Seven quantum particles joined as a network of 12 bonds: bounds from springs

Seven distinguishable particles of mass 1 move in the three-dimensional continuum at zero total momentum. They are bonded along 14, 15, 16, 17, 23, 25, 26, 27, 34, 37, 47, 57, and H = Σpᵢ²/2mᵢ + Σ_bonds v(r), with ħ = 1. Bound the ground-state energy E for v = −1/√r and v = r⁴.

Bounds are rounded outwards (lower ones down, upper ones up), and the constants in their formulas in the safe direction; error margins can move even an exact value by one in its last digit. Percentages come from the printed numbers.

If the kinetic energy is at least Σap², with each p conjugate to its bond, then E is at least the sum of the lowest levels e(a) of ap² + v. The naive split divides each particle's 1/2m equally among its bonds. Any springs kr²/2 on the bonds give a split that wastes nothing: if their ground state has ⟨r²⟩ = (3/2)D on a bond, then a = kD²/2 and p = Σₗ⟨rₗ·r⟩pₗ/⟨r²⟩ (optimized Hall–Post). In the tables D, a and e are rounded down in turn, and sums count each bond of a row. For k = 1 the normal modes' z = ω² solve (z − 3)(z − 5)(z² − 8z + 11)(z² − 8z + 14) = 0, and are 1.76, 2.59, 3, 5, 5.41, 6.24, so Σω = ΣD ≈ 11.73.
bonds | naive a | D | a
14, 23 | 1/8 + 1/6 = 7/24 | 0.99362 | 0.49364
15, 25 | 1/8 + 1/6 = 7/24 | 0.98179 | 0.48195
16, 26 | 1/8 + 1/4 = 3/8 | 1.09089 | 0.59502
17, 27 | 1/8 + 1/10 = 9/40 | 0.88472 | 0.39136
34 | 1/6 + 1/6 = 1/3 | 1.02456 | 0.52486
37, 47 | 1/6 + 1/10 = 4/15 | 0.93325 | 0.43547
57 | 1/6 + 1/10 = 4/15 | 0.93518 | 0.43728

For v = −1/√r, scaling gives e(a) ≥ −0.438042/a^(1/3). The best springs obey k ∝ 1/D^(5/4), solved by iteration (0.06 s) and rounded.
bond | naive e | e at k = 1 | tuned k | D | a | e
14 (×2) | −0.6606 | −0.5543 | 0.83 | 1.0765 | 0.4809 | −0.5592
15 (×2) | −0.6606 | −0.5588 | 0.85 | 1.0576 | 0.4753 | −0.5613
16 (×2) | −0.6075 | −0.5209 | 0.65 | 1.3104 | 0.5580 | −0.5321
17 (×2) | −0.7203 | −0.5989 | 1 | 0.9261 | 0.4288 | −0.5809
34 | −0.6318 | −0.5431 | 0.79 | 1.1209 | 0.4962 | −0.5534
37 (×2) | −0.6806 | −0.5780 | 0.93 | 0.9847 | 0.4508 | −0.5713
57 | −0.6806 | −0.5772 | 0.94 | 0.9758 | 0.4475 | −0.5727
Summing over bonds gives E ≥ −7.9716 (naive), −6.7421 (k = 1) and −6.7357 (tuned k). Parabolas α + 0.0523 kr²/2 that touch v lie above it, so envelope theory gives Σα + (3/2)Σω ≤ −9.2399 + 16.1631 × √0.0523, and E ≤ −5.5435. A Gaussian with variances sD has ⟨H⟩ ≤ 4.0408/s − 10.173/s^(1/4), so E ≤ −6.5385 at s = 1.85. Write it as exp(−ρ²/4s). Any function of this hyperradius ρ sees at most −0.89796∇² − 20.583/√ρ in 18 dimensions, the operator that reproduces those terms, so E ≤ −6.5743.
Thus −6.7357 ≤ E ≤ −6.5743. Relative to the best upper bound, the three splits fall short by 21%, 2.6% and 2.5%, and the envelope misses by 16%. Tuning the springs closes 4% of the gap left at k = 1.

For v = r⁴, scaling gives e(a) ≥ 3.79967 a^(2/3). The best springs obey k ∝ D, solved by iteration (0.07 s) and rounded.
bond | naive e | e at k = 1 | tuned k | D | a | e
14 (×2) | 1.671 | 2.37330 | 0.94 | 1.03226 | 0.50081 | 2.39622
15 (×2) | 1.671 | 2.33568 | 0.93 | 1.02189 | 0.48558 | 2.34739
16 (×2) | 1.975 | 2.68802 | 1 | 1.10181 | 0.60699 | 2.72395
17 (×2) | 1.405 | 2.03296 | 0.85 | 0.93627 | 0.37255 | 1.96729
34 | 1.826 | 2.47234 | 0.96 | 1.05848 | 0.53778 | 2.51274
37 (×2) | 1.574 | 2.18298 | 0.89 | 0.98157 | 0.42874 | 2.16043
57 | 1.574 | 2.18903 | 0.9 | 0.98548 | 0.43702 | 2.18816
Summing over bonds gives E ≥ 19.992 (naive), 27.88725 (k = 1) and 27.89146 (tuned k). Parabolas α + 3.52 kr²/2 that touch v lie below it, so envelope theory gives Σα + (3/2)Σω ≥ −7.944 + 16.930 × √3.52, and E ≥ 23.819. A Gaussian with variances sD has ⟨H⟩ ≤ 4.2327/s + 186.30 s², so E ≤ 28.244 at s = 0.225. Functions of its hyperradius see at most −0.94060∇² + 0.51751 ρ⁴ in 18 dimensions, so E ≤ 28.151.
Thus 27.89146 ≤ E ≤ 28.151. Relative to the best upper bound, the three splits fall short by 29%, 0.94% and 0.92%, and the envelope misses by 15%. Tuning the springs closes 2% of the gap left at k = 1.